Boundary terms in a cluster bound for the ionic Hubbard model on the dimerized chain at n = 7/4

Spin-½ electrons move on an infinite one-dimensional lattice with sites A and B in each cell. Each cell's bonds, with the far end's cell offset in brackets, are of two types:
  α (strong): A–B, with t = 1
  β (weak): B–A(1), with t = 0.8
Each site has two bonds.

  H = −Σ_bonds t T_ij + Σ_sites [U d_i + ε n_i],

with T_ij = Σ_σ (c†_iσ c_jσ + h.c.), n_i = n_i↑ + n_i↓ and d_i = n_i↑ n_i↓. Here U = 3; ε = 2 on A; ε = −2 on B. There are n = 7/4 electrons per site, or 7/2 per cell, and e is the ground-state energy per site.

Take the cluster A0 B0 A1 B1 A2 B2, with sites numbered 1 to 6 in that order. Sites are named by position, so B1 is site B of cell 1. Which equalities between the means of equivalent operators raise its lower bound on e most, starting from equal weights?

Bounds are rounded outwards (lower ones down, upper ones up). Gaps and percentages come from the printed numbers.

Averaging a ground state over the lattice's symmetries keeps its energy and gives equivalent terms equal means. So if a cluster operator h has the same total coefficient, for each type of term, as one cell of H − μ Σ n_i, then 2e − 3.5μ = ⟨h⟩, which is at least the lowest level λ of h over all sectors of particle number and Sᶻ. Each bound has its own best μ, and a cluster's means refer to a mixture of the lowest states of h with the right density. The cluster has the bonds α 12 34 56, β 23 45. Equal weights give
  h = −(1/3)(T_12 + T_34 + T_56) − 0.4(T_23 + T_45) + (d_1 + d_2 + d_3 + d_4 + d_5 + d_6) + (2/3)(n_1 + n_3 + n_5) − (2/3)(n_2 + n_4 + n_6) − μ[(1/3)(n_1 + n_2 + n_3 + n_4 + n_5 + n_6)],
and e ≥ 1.57204 at μ ≈ 5.51. The largest sector has 400 states. Some of the means that should agree are (uncertified)
  d_1 0.812, d_3 0.439, d_5 0.463;
  n_1 1.812, n_3 1.432, n_5 1.460;
  d_2 0.922, d_4 0.900, d_6 0.975;
  n_2 1.922, n_4 1.899, n_6 1.975;
  T_12 0.234, T_34 0.431, T_56 0.232;
  T_23 0.415, T_45 0.437.

Upper bounds come from trial states. Uncorrelated sites, filled at random so as to minimize just the on-site terms, have energy 1.75. A Hartree–Fock state (local spins up to 0.22, a net spin of 0.12 per site) gives e ≤ 1.60535. Matrix-product states of bond dimension 16, 40 and 100 give e ≤ 1.60178, 1.60149 and 1.60145. A gap is the distance from a lower bound to 1.60145, relative to the energy 1.75 − 1.60145 = 0.14855 gained over the uncorrelated sites.

If operators F and G are equivalent in the lattice, a multiple of F − G may be added to h, and the best one forces ⟨F⟩ = ⟨G⟩. We write X_ij = Σ_σ (c†_iσ c_jσ + h.c.) n_i,−σ, Y_ij = Σ_σ (c†_iσ c_jσ + h.c.)(n_i,−σ − n_j,−σ)² and R_kij = c†_k↑ c†_k↓ (c_i↓ c_j↑ + c_j↓ c_i↑) + h.c. For the five types of operator whose means disagree most, among simple ones on up to three orbitals, imposing just the most violated relation gives
  n_1 n_2 n_4 − n_3 n_4 n_6, with mean 1.278: e ≥ 1.57697;
  n_1 n_2 n_3 − n_3 n_4 n_5, with mean 1.040: e ≥ 1.57589;
  n_1 n_2 − n_3 n_4, with mean 0.785: e ≥ 1.57863;
  n_1 n_3 n_4 − n_3 n_5 n_6, with mean 0.757: e ≥ 1.57466;
  n_2 d_1 − n_4 d_3, with mean 0.749: e ≥ 1.57852.
Each step below makes such trials and keeps the best, reoptimizing all coefficients. An arrow is a translation, and ~ another symmetry.
step | F | G | their sites | ⟨F⟩, ⟨G⟩ before | both after | lower bound | its rise as a share of the starting gap
1 | n_1 n_2 | n_3 n_4 | A0 B0 → A1 B1 | 3.471, 2.686 | 3.042 | 1.57863 | 22%
2 | n_2 T_14 | n_4 T_36 | B0 A0 B1 → B1 A1 B2 | 0.560, 0.304 | 0.400 | 1.58120 | 8.7%
3 | n_1 n_2 n_3 | n_3 n_4 n_5 | A0 B0 A1 → A1 B1 A2 | 4.812, 4.191 | 4.393 | 1.58240 | 4.1%
4 | T_12 | T_56 | A0 B0 → A2 B2 | 0.374, 0.230 | 0.315 | 1.58846 | 21%
5 | X_35 | X_13 | A1 A2 → A0 A1 | −0.614, −0.727 | −0.668 | 1.58892 | 1.6%
6 | d_4 T_13 | d_6 T_35 | B1 A0 A1 → B2 A1 A2 | −0.653, −0.706 | −0.670 | 1.58998 | 3.6%
7 | n_4 n_6 | n_2 n_4 | B1 B2 → B0 B1 | 3.766, 3.743 | 3.747 | 1.59177 | 6.1%
8 | n_6 T_45 | n_4 T_23 | B2 B1 A2 → B1 B0 A1 | 0.677, 0.576 | 0.618 | 1.59370 | 6.6%
9 | Y_35 | Y_13 | A1 A2 → A0 A1 | −0.075, −0.102 | −0.085 | 1.59391 | 0.7%
10 | R_413 | R_635 | B1 A0 A1 → B2 A1 A2 | 0.015, 0.004 | 0.012 | 1.59399 | 0.3%
11 | d_4 T_56 | d_2 T_34 | B1 A2 B2 → B0 A1 B1 | 0.313, 0.305 | 0.310 | 1.59404 | 0.2%
12 | n_6 T_34 | n_4 T_12 | B2 A1 B1 → B1 A0 B0 | 0.625, 0.618 | 0.620 | 1.59417 | 0.4%
13 | R_213 | R_435 | B0 A0 A1 → B1 A1 A2 | 0.016, 0.012 | 0.014 | 1.59419 | 0.1%

At step 4 the largest mismatch, 0.245 between n_4 n_5 n_6 and n_2 n_3 n_4, would have gained 0.00140, against 0.00606 for the one kept. Steps 1, 2, 3, 5, 6, 7, 8, 9, 10, 11, 12 and 13 bring in operators that h did not contain. Rounded to three decimals, which removes step 2, the final certificate, at μ = 5.464, adds to h
  0.03(n_1 n_2 − n_3 n_4) − 0.016(n_1 n_2 n_3 − n_3 n_4 n_5) − 0.1(T_12 − T_56) + 0.05(X_35 − X_13) + 0.033(d_4 T_13 − d_6 T_35) + 0.631(n_4 n_6 − n_2 n_4) + 0.059(n_6 T_45 − n_4 T_23) + 0.021(Y_35 − Y_13) + 0.035(R_413 − R_635) + 0.148(d_4 T_56 − d_2 T_34) + 0.076(n_6 T_34 − n_4 T_12) + 0.028(R_213 − R_435).
With 0, 1, 2, … electrons the lowest levels are about 0.00, −2.77, −5.97, −8.56, −11.47, −12.77, −13.89, −14.86, −15.62, −15.85, −15.936, −15.936, −15.86. The proved minimum gives e ≥ [−15.93566 + 5.464 × 3.5]/2 = 1.59417. A separate certificate, not shown, has less rounded coefficients, and its own minimum over all particle numbers gives 1.59419.

Optimizing the weights of H's terms imposes 11 relations and gives 1.59422. Whole families, with S_i the spin at i, P_ij = c†_i↑ c†_i↓ c_j↓ c_j↑ + h.c. and S_ij = ½ c†_i σ c_j + h.c. (σ being the Pauli matrices), add next to nothing to that. The trials were of T_ij, n_i n_j, S_i·S_j, P_ij, X_ij, Y_ij, n_i d_j, d_i d_j, n_k T_ij, S_k·S_ij, R_kij, d_k T_ij, n_k n_i n_j, n_k S_i·S_j and d_k S_i·S_j, alone and in combination.

The gap 0.00723 of the best bound splits among the terms of H by the difference of their uncertified means:
term | coefficient per site | mean in the bound | in the best trial state | part of the gap
d_i on A | 1.5 | 0.56351 | 0.56040 | −0.0047
n_i on A | 1 | 1.56130 | 1.55860 | −0.0027
d_i on B | 1.5 | 0.93896 | 0.94163 | 0.0040
n_i on B | −1 | 1.93870 | 1.94140 | −0.0027
T_ij on α bonds | −0.5 | 0.31582 | 0.30342 | 0.0062
T_ij on β bonds | −0.4 | 0.31043 | 0.29272 | 0.0071

Result: 1.59422 ≤ e ≤ 1.60145, a gap of 4.9%. The lower bound comes from optimizing the weights of H's terms, by a separate certificate that is not shown. The best mean-field energy found, 1.60535, is too high by 0.00390 to 0.01113.